Sums of squares for the gap of a 4-state chain with a matrix-product ground state

On an infinite chain with the states |0⟩, |1⟩, |2⟩, |3⟩, Ω has amplitudes ⋯A(s₁)A(s₂)⋯, where
A(0) = [[2,0], [0,2]]
A(1) = [[0,1], [1,0]]
A(2) = [[2,0], [0,−2]]
A(3) = [[0,1], [2,0]]
In H = Σhᵢ, each h projects 2 adjacent sites on the kernel of their density matrix in Ω. Bound the bulk gap Δ.

All bounds are rounded outwards (lower ones down, upper ones up). The percentage width comes from the printed bounds, as does the percentage after “at least”, which is rounded down.

The entries of A(s₁)A(s₂) give the 2-site states that occur in Ω:
(1,1): 4|00⟩ + 4|02⟩ + |11⟩ + 2|13⟩ + 4|20⟩ + 4|22⟩ + |31⟩ + 2|33⟩
(1,2): 2|01⟩ + 2|03⟩ + 2|10⟩ − 2|12⟩ + 2|21⟩ + 2|23⟩ + 2|30⟩ − 2|32⟩
(2,1): 2|01⟩ + 4|03⟩ + 2|10⟩ + 2|12⟩ − 2|21⟩ − 4|23⟩ + 4|30⟩ + 4|32⟩
(2,2): 4|00⟩ − 4|02⟩ + |11⟩ + |13⟩ − 4|20⟩ + 4|22⟩ + 2|31⟩ + 2|33⟩
They span 4 of 16 dimensions. Products of length 1 span all 2×2 matrices and 2 sites have exactly 4 zero-energy states. So on any longer stretch those differ only by their end indices, and Ω is the infinite chain's only one. The range of h, split into the parts P that it does not mix, is the orthogonal complement, spanned by these orthogonal vectors (squared norms in brackets):
P₁: φ₁ = |00⟩ − |22⟩ (2); φ₂ = |02⟩ − |20⟩ (2); φ₃ = |11⟩ − |13⟩ − |31⟩ + |33⟩ (4); φ₄ = |00⟩ + |11⟩ − |13⟩ + |22⟩ − |31⟩ − 3|33⟩ (14); φ₅ = |02⟩ − 8|13⟩ + |20⟩ + 8|31⟩ (130); φ₆ = 10|00⟩ − 39|11⟩ − 17|13⟩ + 10|22⟩ − 17|31⟩ + 5|33⟩ (2324)
P₂: φ₇ = |01⟩ − |10⟩ (2); φ₈ = |03⟩ − |30⟩ (2); φ₉ = |12⟩ + |21⟩ (2); φ₁₀ = |23⟩ + |32⟩ (2); φ₁₁ = |01⟩ − |03⟩ + |10⟩ − |12⟩ + |21⟩ − |23⟩ − |30⟩ + |32⟩ (8); φ₁₂ = 2|01⟩ − |03⟩ + 2|10⟩ + 2|12⟩ − 2|21⟩ + |23⟩ − |30⟩ − |32⟩ (20)

The transfer map E(X) = ΣA(s)XA(s)ᵀ is [[8,2], [5,8]] on X₁₁,X₂₂ and [[0,3], [3,0]] on X₁₂,X₂₁. From (x + 3)(x − 3)(x² − 16x + 54) = 0 its top eigenvalue is λ = 8 + √10, with left eigenvector L = diag(1, 0.6325) and right R = diag(1, 1.581). The next in modulus is 4.84, so the correlation length is 1.20.

Upper bound. Superpose, with phases zˣ = e^(ikx), the states in which site x has B in place of A, where B(0) = 2e₁₁, B(1) = e₂₁, B(2) = 2e₁₁, B(3) = 2e₂₁ in matrix units eᵢⱼ. A term of H feels only the copies with B under it, and each φ with N ≠ 0 contributes (from unrounded λ, L and R, here and below):
φ | N = ⟨φ|BA + zAB⟩ | tr(N†LNR)/‖φ‖²
φ₄ | 8e₁₁ − 8e₂₂ | 9.1429
φ₅ | 8e₁₁ + 8e₂₂ | 0.98462
φ₆ | 80e₁₁ − 80e₂₂ | 5.5077
φ₇ | 2e₁₂ − 2e₂₁ | 4.4272
φ₈ | 2e₁₂ − 4e₂₁ | 8.2219
φ₉ | 2e₁₂ + 2e₂₁ | 4.4272
φ₁₀ | 2e₁₂ + 4e₂₁ | 8.2219
The sum 40.933, over λ²tr(LR) = 249.19, is the energy per site: 0.1643 at k = 0. Less their component 0.500 along Ω, copies 0,1,2,3 sites apart overlap by 0.250, 0.108, 0.0470, 0.0204, and the Fourier sum of all overlaps is the squared norm per site, 0.6325. So Δ ≤ 0.260. The single mode Σₓe^(ikx)(Oₓ − ⟨O⟩)Ω with O = |0⟩⟨2| and k = 0 gives 0.644. Optimizing B on 1, 2, 3, 4 sites (12, 48, 192, 768 parameters, 3 s) gives Δ ≤ 0.260, 0.254, 0.253, 0.253 at k = 0.

A short certificate, checked exactly, is M = 0.5{h₁,h₂} + 0.5{h₂,h₃} + {h₁,h₃} + ΣᵢΣ_P aᵢ(P) Pᵢ ≥ 0, where h = ΣP:
P | a₁, a₂, a₃ | 1 − Σa
P₁ | 0.2, 0.4, 0.18 | 0.22
P₂ | 0.2, 0.38, 0.2 | 0.22
The anticommutators have total weight 1 at each distance up to 2, as in H², and farther terms commute and have products ≥ 0. So the translates of M add up to at most H² − 0.22H, and Δ ≥ 0.22.

Lower bounds. Let εₘ be the least nonzero level of m consecutive terms with open ends. Terms more than 1 apart commute, so their products are ≥ 0, and ‖h‖ ≤ 1. Squaring the block and adding its translates, as Knabe did, then gives Δ ≥ (mεₘ − 1)/(m − 1). Gosset and Mozgunov's weights j(m + 1 − j) on the terms give (25/21)(ε₄ − 1/5) at m = 4. More flexibly, a semidefinite program makes Σᵢⱼhᵢhⱼ/(m − |i − j|) − γΣhᵢ/m + Y⊗1 − 1⊗Y ≥ 0 on the block, where Y acts on the excited states of m − 1 terms, within each class of strings that they connect. Over all translates Y cancels and only distant products are missing, so H² ≥ γH and Δ ≥ γ.
m | largest matrix | εₘ ≥ | Knabe | Gosset–Mozgunov | unknowns in Y | γ | seconds
2 | 32 | 0.5176 | 0.0352 | 0.0352 | 42 | 0.0474 | 0.02
3 | 128 | 0.4247 | 0.137 | 0.173 | 930 | 0.235 | 0.9
4 | 512 | 0.3730 | 0.164 | 0.205 | – | not run | 0.3

What mattered at m = 3. Each version of that inequality is limited by a worst block state (uncertified), whose products at distance 0, 1, … add up to about the best γ, in units of its energy. With Y = 0 it has 24, 52, 24% of its energy on successive terms, whereas Y forces equal shares.
version | % of its energy in the leading parts of h | products by distance | γ
Y = 0 | P₁: 66, P₂: 34 | 1.000, −0.868, 0.029 | 0.160
no products beyond distance 1 | P₁: 72, P₂: 28 | 1.000, −0.874 | 0.125
full | P₂: 55, P₁: 45 | 1.000, −0.776, 0.012 | 0.235
The best trial state puts 40, 60% of its energy in P₁, P₂.

So 0.235 ≤ Δ ≤ 0.253, a width of 7.1% of the upper bound. The level ε₄ exceeds Δ by at least 47%. A ring of 7 sites has gap 0.253 (uncertified).